Spin conditions in density-matrix bounds: 1,1-dichloroethylene (C₂H₂Cl₂) with its H1–C1–C2–Cl1 dihedral at 140°, (6e, 5o)

The model geometry is planar C2v, with these bond lengths in Å: C1–C2 1.32; C2–Cl1, C2–Cl2 1.72; C1–H1, C1–H2 1.07. Angles: Cl1–C2–C1 123°, H1–C1–C2 121°. From there the two halves turn rigidly about C1–C2, until the dihedral H1–C1–C2–Cl1 is 140°. H is the Coulomb Hamiltonian of 6 electrons in the 5 natural orbitals of a CASSCF/6-31G solution, averaged equally over ³A and ¹A, with 21 inner orbitals (12 a, 9 b) kept full. This finite model is defined by its integrals in double precision, and its lower bounds say nothing about the continuum.

Orbitals (C2 labels; main atomic weights):
1 (b): π(C–C, C–Cl); Cl 3p 39%, C1 2p 30%, H 1s 20%
2 (a): σ(C1–C2); C1 2p 38%, C2 2p 30%, C2 2s 19%
3 (b): mixed; C1 2p 49%, C2 2p 40%
4 (b): π*(C1–C2); C1 2p 46%, C2 2p 44%
5 (a): σ*(C1–C2); C2 2s 29%, C1 2p 28%, C1 2s 22%

The determinant Φ with occupations |22110⟩ and unpaired spins up lies at −995.6336 hartree. E is H's lowest triplet eigenvalue, in millihartree (mEh) from there, and −E will be called the correlation energy. How much does each way of imposing the spin tighten the lower bound, and can the bounds order the triplet and the singlet of this H?

Energy bounds are rounded outwards (lower ones down, upper ones up). The gaps and percentages that follow come from the printed numbers, and are rounded up where marked ≤.

⟨H⟩ is linear in the one- and two-electron density matrices (the moments), so its minimum under conditions that every state obeys is a lower bound, here certified in interval arithmetic. The minimizing moments are called the optimum. With annihilators a, occupations n = a†a and their total N, ⟨B†B⟩ ≥ 0 for any linear combination B of monomials aa (D), a†a† (Q) or a†a (G). For aaa (T1) or a†aa (T2), the three-electron terms cancel in ⟨B†B + BB†⟩ ≥ 0. T2′ is ⟨B†B + CC†⟩ ≥ 0, where C is of type a†aa and B adds single annihilators to it.

Full CI (21 ³A functions) gives a state Ψ with the leading weights |22110⟩ 0.992, |20112⟩ 0.0039, |21201⟩ 0.0019, |21021⟩ 0.00056, |11121⟩ 0.00049, |12210⟩ 0.00033 and occupations 1.999, 1.989, 1.002, 0.999, 0.011. Ψ proves E ≤ −13.437 and is numerically exact, so a lower bound's gap to that is its own slack. The lowest singlet (¹A, led by |22200⟩ 0.932, |22020⟩ 0.054) is at most −128.555 and the lowest quintet (⁵A, led by |21111⟩ 0.999, |11121⟩ 0.00095) is at most 955.0.

With only ⟨X(N − 6)⟩ = 0, for X = 1 or a†a, every spin is admitted, so the singlet caps the bound at −128.555. ⟨X(S_z − 1)⟩ = 0 admits every S ≥ 1. ⟨S²⟩ = 2 on spin-averaged moments admits mixtures, such as 2/3 singlet and 1/3 quintet (2/3×0 + 1/3×6 = 2). Those trial states give 2/3×(−128.555) + 1/3×955.0 ≈ 232.6, which is above E, so this mixture does no harm. One can also fix ⟨S²⟩ together with any S_z of the triplet. In the top component, S_z = 1, which is Ψ's and has 4 ↑ and 2 ↓ electrons, ⟨S₋S₊⟩ = 2 − 1×2 = 0, so ⟨XS₊⟩ = 0 as well.

Lower bounds on E, with gaps over the correlation energy:
imposed | moments | DQG | DQG+T1 | DQG+T1+T2′ | seconds | ⟨S²⟩ at DQG
no spin | 106 | −131.0 (875%) | −129.0 (860%) | −128.6 (857%) | 0.06/0.08/0.2 | 0.01
S², averaged | 106 | −16.66 (24%) | −13.872 (3.2%) | −13.491 (0.40%) | 0.04/0.05/0.2 | 2.00
S_z = 1 alone | 249 | −13.449 (0.089%) | −13.438 (≤ 0.0075%) | −13.438 (≤ 0.0075%) | 0.1/0.1/0.5 | 2.00
S², S_z = 0 | 249 | −15.46 (15%) | −13.649 (1.6%) | −13.452 (0.11%) | 0.09/0.2/1 | 2.00
S², S_z = 1, S₊ | 249 | −13.449 (0.089%) | −13.438 (≤ 0.0075%) | −13.438 (≤ 0.0075%) | 0.2/0.2/0.7 | 2.00

The top component closes 99.6% of the averaged DQG gap. In a true triplet, the projection theorem gives that component's n↑, n↓ = n/2 ± 1/2 ⟨s·S⟩ for an orbital with occupation n and spin s. At the DQG optima (uncertified):
orbital | n↑, n↓ in Ψ | top component | averaged n | averaged ⟨s·S⟩ | implied n↑, n↓
1 | 1.000, 0.999 | 1.000, 0.999 | 1.997 | 0.003 | 1.000, 0.997
2 | 0.996, 0.993 | 0.996, 0.993 | 1.986 | 0.004 | 0.995, 0.991
3 | 0.999, 0.002 | 0.999, 0.002 | 1.009 | 0.995 | 1.002, 0.007
4 | 0.998, 0.001 | 0.998, 0.001 | 0.994 | 0.995 | 0.995, −0.001
5 | 0.007, 0.004 | 0.007, 0.004 | 0.015 | 0.003 | 0.009, 0.006
No triplet has n₃↑ = 1.002.

Even in the top component, the DQG optimum violates T1, for example on orbitals 1 [π(C–C, C–Cl)], 2 [σ(C1–C2)], 3 [mixed], 4 [π*(C1–C2)] and 5 [σ*(C1–C2)]. Take B₁ = a₅↓a₅↑a₃↓, B₂ = a₄↓a₂↓a₂↑ and B₃ = a₅↓a₂↑a₁↓, with {B₁†, B₂} = 0 (braces are anticommutators).
rounded mean of | Ψ | DQG
{B₁†, B₁} = n₃↓n₅↑n₅↓ + (1−n₃↓)(1−n₅↑)(1−n₅↓) = 1 − n₃↓ − n₅↑ − n₅↓ + n₃↓n₅↑ + n₃↓n₅↓ + n₅↑n₅↓ | 0.992499 | 0.992490
{B₂†, B₂} = n₂↑n₂↓n₄↓ + (1−n₂↑)(1−n₂↓)(1−n₄↓) | 0.004235 | 0.004242
{B₃†, B₃} = n₁↓n₂↑n₅↓ + (1−n₁↓)(1−n₂↑)(1−n₅↓) | 0.000410 | 0.000405
{B₁†, B₃} = [n₅↓ + (1−n₅↓)]a†₃↓a†₅↑a₂↑a₁↓ = a†₃↓a†₅↑a₂↑a₁↓ | 0.009755 | 0.009850
{B₂†, B₃} = −[n₂↑ + (1−n₂↑)]a†₂↓a†₄↓a₅↓a₁↓ = −a†₂↓a†₄↓a₅↓a₁↓ | 0.001153 | 0.001161
For B = B₁ + 23B₂ − 84B₃, the last column gives ⟨B†B + BB†⟩ = 0.992490 + 529×0.004242 + 7056×0.000405 − 168×0.009850 − 3864×0.001161 = −0.046716, against 0.031742 in Ψ. Alone, this 3×3 block gains next to nothing.

There too, the DQG optimum violates T2, for example on orbitals 1 [π(C–C, C–Cl)], 2 [σ(C1–C2)], 4 [π*(C1–C2)] and 5 [σ*(C1–C2)]. Take B₁ = a†₂↑a₅↓a₄↓, B₂ = a†₅↑a₂↓a₁↓, B₃ = a†₂↑a₅↓a₁↓ and B₄ = a†₅↑a₅↓a₁↓, with {B₁†, B₂} = 0.
rounded mean of | Ψ | DQG
{B₁†, B₁} = (1−n₂↑)n₄↓n₅↓ + n₂↑(1−n₄↓)(1−n₅↓) = n₂↑ − n₂↑n₄↓ − n₂↑n₅↓ + n₄↓n₅↓ | 0.994459 | 0.994455
{B₂†, B₂} = n₁↓n₂↓(1−n₅↑) + (1−n₁↓)(1−n₂↓)n₅↑ | 0.992180 | 0.992172
{B₃†, B₃} = n₁↓(1−n₂↑)n₅↓ + (1−n₁↓)n₂↑(1−n₅↓) | 0.004561 | 0.004570
{B₄†, B₄} = n₁↓(1−n₅↑)n₅↓ + (1−n₁↓)n₅↑(1−n₅↓) | 0.000411 | 0.000406
{B₁†, B₃} = [(1−n₂↑)n₅↓ − n₂↑(1−n₅↓)]a†₄↓a₁↓ = −(n₂↑ − n₅↓)a†₄↓a₁↓ | 0.017849 | 0.017819
{B₁†, B₄} = −[n₅↓ + (1−n₅↓)]a†₄↓a†₅↑a₂↑a₁↓ = −a†₄↓a†₅↑a₂↑a₁↓ | 0.016849 | 0.016944
{B₂†, B₃} = −[n₁↓ + (1−n₁↓)]a†₂↑a†₂↓a₅↓a₅↑ = −a†₂↑a†₂↓a₅↓a₅↑ | 0.062324 | 0.062372
{B₂†, B₄} = [n₁↓(1−n₅↑) − (1−n₁↓)n₅↑]a†₂↓a₅↓ = (n₁↓ − n₅↑)a†₂↓a₅↓ | −0.005296 | −0.005293
{B₃†, B₄} = −[n₁↓n₅↓ − (1−n₁↓)(1−n₅↓)]a†₅↑a₂↑ = (1 − n₁↓ − n₅↓)a†₅↑a₂↑ | −0.000207 | −0.000212
For B = B₁ + B₂ − 19B₃ − 35B₄, the last column gives ⟨B†B + BB†⟩ = 0.994455 + 0.992172 + 361×0.004570 + 1225×0.000406 − 38×0.017819 − 70×0.016944 − 38×0.062372 + 70×0.005293 − 1330×0.000212 = −0.011041, against 0.006041 in Ψ. Alone, this 4×4 block gains next to nothing.

With averaged moments, the DQG optimum violates T1, for example on orbitals 2 [σ(C1–C2)], 3 [mixed] and 5 [σ*(C1–C2)]. For B = a₅↑a₃↓a₂↑, {B†, B} = n₂↑n₃↓n₅↑ + (1−n₂↑)(1−n₃↓)(1−n₅↑) = 1 − n₂↑ − n₃↓ − n₅↑ + n₂↑n₃↓ + n₂↑n₅↑ + n₃↓n₅↑ has the mean 0.0009 in the averaged Ψ, but −0.0013 in that optimum.

The singlet is bounded with averaged moments and ⟨S²⟩ = 0. With the top component's bounds and the two trial energies, that encloses its height above the triplet.
conditions | singlet ≥ | at least | at most
DQG | −130.202 | −130.202 − (−13.437) = −116.765 | −128.555 − (−13.449) = −115.106
DQG+T1 | −128.890 | −128.890 − (−13.437) = −115.453 | −128.555 − (−13.438) = −115.117
DQG+T1+T2′ | −128.566 | −128.566 − (−13.437) = −115.129 | −128.555 − (−13.438) = −115.117
DQG proves that the singlet is the lower of the two in these orbitals, and the last rung pins the splitting to a width of 0.012, or 0.010% of the trial energies' difference.